Sharing the field among bonds: the XYZ model in a field on an infinite decorated chain of three sites per cell

Each site has a spin ½ with Pauli matrices X, Y, Z, and a string is a product of these. H is the sum of h over all shifts of the site numbers by multiples of 3. Enclose the ground-state energy per cell, e₀, for
  (a) h = −9X₁X₂ − 4Y₁Y₂ − 9X₁X₃ − 4Y₁Y₃ − 18X₂X₃ − 8Y₂Y₃ − 10X₃X₆ − 5Y₃Y₆ − Z₃Z₆ − 12Z₁ − 18Z₂ − 30Z₃
  (b) h = −8X₁X₂ − 3Y₁Y₂ + Z₁Z₂ − 17X₁X₃ − 7Y₁Y₃ + Z₁Z₃ − 17X₂X₃ − 7Y₂Y₃ + Z₂Z₃ − 9X₃X₆ − 4Y₃Y₆ − 18Z₁ − 18Z₂ − 36Z₃
  (c) h = −4X₁X₂ − 2Y₁Y₂ − Z₁Z₂ − 4X₁X₃ − Y₁Y₃ − 4X₂X₃ − Y₂Y₃ − 2X₃X₆ − Y₃Y₆ − 3Z₁ − 3Z₂ − 8Z₃
  (d) h = −5X₁X₂ − 2Y₁Y₂ − 3X₁X₃ − 2Y₁Y₃ − 5X₂X₃ − Y₂Y₃ − 2X₃X₆ − Y₃Y₆ − 6Z₁ − 3Z₂ − 8Z₃

Bounds are rounded outwards (lower ones down, upper ones up). Percentages come from the rounded numbers as printed.

(a) Giving each term its own lowest eigenvalue, e₀ ≥ −128. On one bond, ZZ = q = ±1 is conserved, so YY = −qXX and the second Z is q times the first. That leaves two anticommuting strings, so xXX + yYY + zZZ with fields −b and −b′ has the lowest level qz − √((x − qy)² + (b + qb′)²), listed below for q = 1 and then −1. Each site's field may be divided among its bonds so as to raise the total. Split h, up to shifts, into the left sides of
  −9X₁X₂ − 4Y₁Y₂ − 6Z₁ − 6Z₂ ≥ min(−√(5² + 12²), −√(13² + 0²)) = −13
  −9X₁X₃ − 4Y₁Y₃ − 6Z₁ − 6Z₃ ≥ −13
  −18X₂X₃ − 8Y₂Y₃ − 12Z₂ − 12Z₃ ≥ min(−√(10² + 24²), −√(26² + 0²)) = −26
  −10X₃X₆ − 5Y₃Y₆ − Z₃Z₆ − 6Z₃ − 6Z₆ ≥ min(−1 − √(5² + 12²), 1 − √(15² + 0²)) = −14
So e₀ ≥ −66.

Both values of q tie on every bond, as these fields are tuned to make a product state exact. With ⟨Z⟩ = 2/3 and ⟨X⟩ = √5/3 on every site, ⟨h⟩ = −46·(5/9) − 4/9 − 60·(2/3) = −66. The bounds meet, so e₀ = −66.

(b) Term by term, e₀ ≥ −147. Split h, up to shifts, into the left sides of
  −8X₁X₂ − 3Y₁Y₂ + Z₁Z₂ − 6Z₁ − 6Z₂ ≥ min(1 − √(5² + 12²), −1 − √(11² + 0²)) = −12
  −17X₁X₃ − 7Y₁Y₃ + Z₁Z₃ − 12Z₁ − 12Z₃ ≥ min(1 − √(10² + 24²), −1 − √(24² + 0²)) = −25
  −17X₂X₃ − 7Y₂Y₃ + Z₂Z₃ − 12Z₂ − 12Z₃ ≥ −25
  −9X₃X₆ − 4Y₃Y₆ − 6Z₃ − 6Z₆ ≥ −13
So e₀ ≥ −75.

With ⟨Z⟩ = 2/3 and ⟨X⟩ = √5/3 on every site, ⟨h⟩ = −51·(5/9) + 3·(4/9) − 72·(2/3) = −75. The bounds meet, so e₀ = −75.

(c) Term by term, e₀ ≥ −34. Split h, up to shifts, into the left sides of
  −4X₁X₂ − 2Y₁Y₂ − Z₁Z₂ − (3/2)Z₁ − (3/2)Z₂ ≥ min(−1 − √(2² + 3²), 1 − √(6² + 0²)) = −5
  −4X₁X₃ − Y₁Y₃ − (3/2)Z₁ − (5/2)Z₃ ≥ min(−√(3² + 4²), −√(5² + 1²)) = −√26
  −4X₂X₃ − Y₂Y₃ − (3/2)Z₂ − (5/2)Z₃ ≥ −√26
  −2X₃X₆ − Y₃Y₆ − (3/2)Z₃ − (3/2)Z₆ ≥ min(−√(1² + 3²), −√(3² + 0²)) = −√10
So e₀ ≥ −5 − √10 − 2√26 ≥ −18.3604.

For an upper bound, take these blocks side by side (unnormalized, with Z = 1 on ↑), repeated every three sites:
  3|↑↑⟩ + 2|↑↓⟩ + 2|↓↑⟩ + |↓↓⟩ on sites 1 and 2, with ⟨X₁⟩ = ⟨X₂⟩ = 8/9, ⟨Y₁⟩ = ⟨Y₂⟩ = 0, ⟨Z₁⟩ = ⟨Z₂⟩ = 4/9, ⟨X₁X₂⟩ = 7/9, ⟨Y₁Y₂⟩ = ⟨Z₁Z₂⟩ = 1/9
  2|↑⟩ + |↓⟩ on site 3, with ⟨X₃⟩ = 4/5, ⟨Y₃⟩ = 0, ⟨Z₃⟩ = 3/5
A term's mean is the product of its parts' means in the blocks. This gives ⟨h⟩ = −4·(7/9) − 2·(1/9) − 1/9 − 4·(8/9)·(4/5) − 4·(8/9)·(4/5) − 2·(4/5)·(4/5) − 3·(4/9) − 3·(4/9) − 8·(3/5) = −17.88.

Hence −18.3604 ≤ e₀ ≤ −17.88, a gap of 2.7% of the trial energy's depth below the spectrum's mean (at 0). A ring of 12 sites gives −17.903 (uncertified).

(d) Term by term, e₀ ≥ −38. Split h, up to shifts, into the left sides of
  −5X₁X₂ − 2Y₁Y₂ − (7/2)Z₁ − 2Z₂ ≥ min(−√(3² + (11/2)²), −√(7² + (3/2)²)) = −√205/2
  −3X₁X₃ − 2Y₁Y₃ − (5/2)Z₁ − (5/2)Z₃ ≥ min(−√(1² + 5²), −√(5² + 0²)) = −√26
  −5X₂X₃ − Y₂Y₃ − Z₂ − (5/2)Z₃ ≥ min(−√(4² + (7/2)²), −√(6² + (3/2)²)) = −3√17/2
  −2X₃X₆ − Y₃Y₆ − (3/2)Z₃ − (3/2)Z₆ ≥ −√10
So e₀ ≥ −√10 − 3√17/2 − √26 − √205/2 ≥ −21.6049.

For an upper bound, take these blocks side by side, repeated every three sites:
  4|↑↑⟩ − 3|↑↓⟩ − 2|↓↑⟩ + |↓↓⟩ on sites 1 and 2, with ⟨X₁⟩ = −11/15, ⟨Y₁⟩ = ⟨Y₂⟩ = 0, ⟨Z₁⟩ = ⟨X₁X₂⟩ = 2/3, ⟨X₂⟩ = −14/15, ⟨Z₂⟩ = 1/3, ⟨Y₁Y₂⟩ = 2/15
  2|↑⟩ − |↓⟩ on site 3, with ⟨X₃⟩ = −4/5, ⟨Y₃⟩ = 0, ⟨Z₃⟩ = 3/5
This gives ⟨h⟩ = −5·(2/3) − 2·(2/15) − 3·(−11/15)·(−4/5) − 5·(−14/15)·(−4/5) − 2·(−4/5)·(−4/5) − 6·(2/3) − 3·(1/3) − 8·(3/5) = −1513/75 ≤ −20.1733.

Hence −21.6049 ≤ e₀ ≤ −20.1733, a gap of 7.1% of the trial energy's depth below the spectrum's mean (at 0). A ring of 12 sites gives −20.274.